Seven quantum particles joined as a network of 15 bonds: bounds from springs

Seven distinguishable particles of mass 1 move in the three-dimensional continuum at zero total momentum. They are bonded along 12, 13, 15, 16, 23, 24, 25, 26, 27, 34, 35, 36, 45, 46, 56, and H = Σpᵢ²/2mᵢ + Σ_bonds v(r), with ħ = 1. Bound the ground-state energy E for v = −1/r and v = r.

Bounds are rounded outwards (lower ones down, upper ones up), and the constants in their formulas in the safe direction. Percentages come from the printed numbers.

If the kinetic energy is at least Σap², with each p conjugate to its bond, then E is at least the sum of the lowest levels e(a) of ap² + v. The naive split divides each particle's 1/2m equally among its bonds. Any springs kr²/2 on the bonds give a split that wastes nothing: if their ground state has ⟨r²⟩ = (3/2)D on a bond, then a = kD²/2 and p = Σₗ⟨rₗ·r⟩pₗ/⟨r²⟩ (optimized Hall–Post). In the tables D, a and e are rounded down in turn, and sums count each bond of a row. For k = 1 the normal modes' z = ω² solve (z − 1)(z − 4)(z − 6)³(z − 7) = 0, and are 1, 4, 6, 6, 6, 7, so Σω = ΣD ≈ 12.99.
bonds | naive a | D | a
12, 24 | 1/8 + 1/12 = 5/24 | 0.846766 | 0.358506
13, 15, 16, 34, 45, 46 | 1/8 + 1/10 = 9/40 | 0.862372 | 0.371842
23, 25, 26 | 1/12 + 1/10 = 11/60 | 0.800890 | 0.320712
27 | 1/12 + 1/2 = 7/12 | 1.274291 | 0.811908
35, 36, 56 | 1/10 + 1/10 = 1/5 | 0.816496 | 0.333332

For v = −1/r, scaling gives e(a) = −0.25/a. The best springs obey k ∝ 1/D^(3/2), solved by iteration (0.06 s) and rounded.
bond | naive e | e at k = 1 | tuned k | D | a | e
12 (×2) | −1.2000 | −0.6974 | 0.88 | 0.9020 | 0.3579 | −0.6986
13 (×6) | −1.1112 | −0.6724 | 0.88 | 0.9061 | 0.3612 | −0.6922
23 (×3) | −1.3637 | −0.7796 | 1 | 0.8308 | 0.3451 | −0.7245
27 | −0.4286 | −0.3080 | 0.12 | 3.3974 | 0.6925 | −0.3611
35 (×3) | −1.2500 | −0.7501 | 0.99 | 0.8355 | 0.3455 | −0.7236
Summing over bonds gives E ≥ −17.3369 (naive), −10.3263 (k = 1) and −10.2558 (tuned k). Parabolas α + 0.267 kr²/2 that touch v lie above it, so envelope theory gives Σα + (3/2)Σω ≤ −13.6668 + 17.6306 × √0.267, and E ≤ −4.5567. A Gaussian with variances sD has ⟨H⟩ ≤ 4.4077/s − 12.386/√s, so E ≤ −8.7014 at s = 0.506. Write it as exp(−ρ²/4s). Any function of this hyperradius ρ sees at most −0.97949∇² − 50.323/ρ in 18 dimensions, the operator that reproduces those terms, so E ≤ −8.9461.
Thus −10.2558 ≤ E ≤ −8.9461. Relative to the best upper bound, the three splits fall short by 94%, 15% and 15%, and the envelope misses by 49%. Tuning the springs closes 5% of the gap left at k = 1.

For v = r, scaling gives e(a) ≥ 2.3381 a^(1/3). The best springs obey k ∝ 1/√D, solved by iteration (0.06 s) and rounded.
bond | naive e | e at k = 1 | tuned k | D | a | e
12 (×2) | 1.386 | 1.66097 | 0.97 | 0.861029 | 0.359564 | 1.66260
13 (×6) | 1.422 | 1.68131 | 0.96 | 0.876084 | 0.368411 | 1.67612
23 (×3) | 1.328 | 1.60042 | 1 | 0.809127 | 0.327343 | 1.61137
27 | 1.953 | 2.18121 | 0.74 | 1.463985 | 0.793003 | 2.16415
35 (×3) | 1.367 | 1.62114 | 0.99 | 0.824085 | 0.336162 | 1.62572
Summing over bonds gives E ≥ 21.342 (naive), 25.25569 (k = 1) and 25.25734 (tuned k). Parabolas α + 0.88 kr²/2 that touch v lie above it, so envelope theory gives Σα + (3/2)Σω ≤ 8.917 + 19.013 × √0.88, and E ≤ 26.753. A Gaussian with variances sD has ⟨H⟩ ≤ 4.75310/s + 22.5063 √s, so E ≤ 25.330 at s = 0.563. Functions of its hyperradius see at most −1.05625∇² + 5.37894 ρ in 18 dimensions, so E ≤ 25.314.
Thus 25.25734 ≤ E ≤ 25.314. Relative to the best upper bound, the three splits fall short by 16%, 0.23% and 0.22%, and the envelope misses by 5.7%. Tuning the springs closes 3% of the gap left at k = 1.